How low can the lattice energy of rigid-ion AlOF be, over all crystal structures?

Ions are modelled as classical hard spheres with central point charges: Al³⁺ of radius 0.55 Å, O²⁻ of radius 1.4 Å and F⁻ of radius 1.35 Å. Two ions that don't overlap have the energy Z_i Z_j/r, with r in Å, so the unit is e²/(4πε₀ Å), about 14.4 eV. The radii only define a model, which needn't reproduce a real compound. Bound E₀, the infimum of the Ewald energy per formula unit over all periodic arrangements with the composition AlOF, at any density and with any cell.

Bounds are rounded outwards (lower ones down, upper ones up), and the separate crystals' energies up. Gaps come from the printed bounds, as does the final percentage saved, which is rounded up.

Onsager spreads each charge over its ion's surface. By Newton's theorem no pair energy changes, and the total with the self-energies Z²/(2R) is a nonnegative field energy. So E₀ ≥ −(9/0.55 + 4/1.4 + 1/1.35)/2 ≈ −(16.3636 + 2.8571 + 0.7407)/2 ≥ −9.99. Shells of like sign may overlap, since that only lowers their repulsion. So the cations' shells can grow by δ if the anions' shrink by δ. The best δ solves 9/(0.55 + δ)² = 4/(1.4 − δ)² + 1/(1.35 − δ)², and δ = 0.56 gives E₀ ≥ −(9/1.11 + 4/0.84 + 1/0.79)/2 ≈ −(8.1081 + 4.7619 + 1.2658)/2 ≥ −7.07.

The contact distances are Al–Al 1.1, Al–O 1.95, Al–F 1.9, O–O 2.8, O–F 2.75, F–F 2.7, and the radius ratios are 0.39 and 0.41. Each structure type (or its antitype) below has its free parameters tuned within a range and is shrunk until ions touch. Only the nearest shells are listed.
type | O around Al | F around Al | touching, to 0.5% | volume (Å³) | E, at most
PbFCl (c/a = 1.4) | 4 at 2.06, 8 at 4.46 | 1 at 2.47, 1 at 3.08 | O–O, O–F | 43.5 | −5.239
half-Heusler | 4 at 2.38, 12 at 4.56 | 4 at 2.38, 12 at 4.56 | O–F | 41.6 | −4.919
The first is P4/nmm (origin choice 1) with a = 3.960 and c/a = 1.4, Al at (0, 1/2, 0.1), O at (0, 0, 0), F at (0, 1/2, 0.655). Separate crystals, (1/3) Al₂O₃ (corundum type, −12.3951 each) + (1/3) AlF₃ (ReO₃ type, −4.6899 each), give −5.695, which is lower.
The PbFCl type lies 1.831 above the better smearing bound. No shells overlap in it, so all of that is field energy.

More generally, replace each pair energy by a smooth h_ij(r) that is no larger beyond contact. If the matrix of Fourier transforms ĥ_ij(k) is positive semidefinite, the sum of h over all pairs and self-pairs is a sum of squares over k, so E₀ ≥ −[h_AlAl(0) + h_OO(0) + h_FF(0)]/2. A semidefinite program takes h_ij as a Gaussian-smoothed pair energy plus a polynomial in r² times a Gaussian, and interval arithmetic verifies it. Its dual is the relaxed optimum, a set of neighbour shells (uncertified, and counted only above 0.02 neighbours) that no crystal need have. Gaps are relative to the best lattice energy found.
method | O touching Al | F touching Al | h_AlAl(0), h_OO(0), h_FF(0) | lower bound | gap | seconds (per Gaussian width)
ionic radii | – | – | 16.364, 2.857, 0.741 | −9.99 | 75% | –
shifted radii | – | – | 8.108, 4.762, 1.266 | −7.07 | 24% | –
degree 3 | 4.74 | 2.13 | 6.063, 4.890, 1.287 | −6.120 | 7.5% | 0.9
degree 7 | 4 | 2.07 | 5.9560, 4.6681, 1.2403 | −5.933 | 4.2% | 2.2
degree 15 | 3.95 | 2.04 | 5.973, 4.634, 1.230 | −5.919 | 3.9% | 4.1
degree 23 | 3.95 | 2.04 | 5.9740, 4.6324, 1.2300 | −5.919 | 3.9% | 7.5
So −5.919 ≤ E₀ ≤ −5.695.

nearest shells | relaxed optimum | PbFCl type
Al around Al | 11.8 at 3.37, 2.13 at 4.09 | 4 at 3.01, 4 at 3.96
O around Al | 3.95 at 1.95, 10.9 at 3.67 | 4 at 2.06, 8 at 4.46
F around Al | 2.04 at 1.90, 5.77 at 3.61 | 1 at 2.47, 1 at 3.08
O around O | 9.02 at 2.80, 8.98 at 4.17 | 4 at 2.80, 4 at 3.96
F around O | 6.61 at 2.75, 2.77 at 4.12 | 4 at 2.75, 4 at 4.14
F around F | 5.05 at 4.06, 7.58 at 5.05 | 4 at 3.29, 4 at 3.96
Without the hard cores between like charges, the bound falls to −6.320, and the optimum has O–O pairs at 2.23, O–F pairs at 2.16 and F–F pairs at 2.08.

So forming AlOF from the separate crystals above can save at most 4.0% of their lattice energy.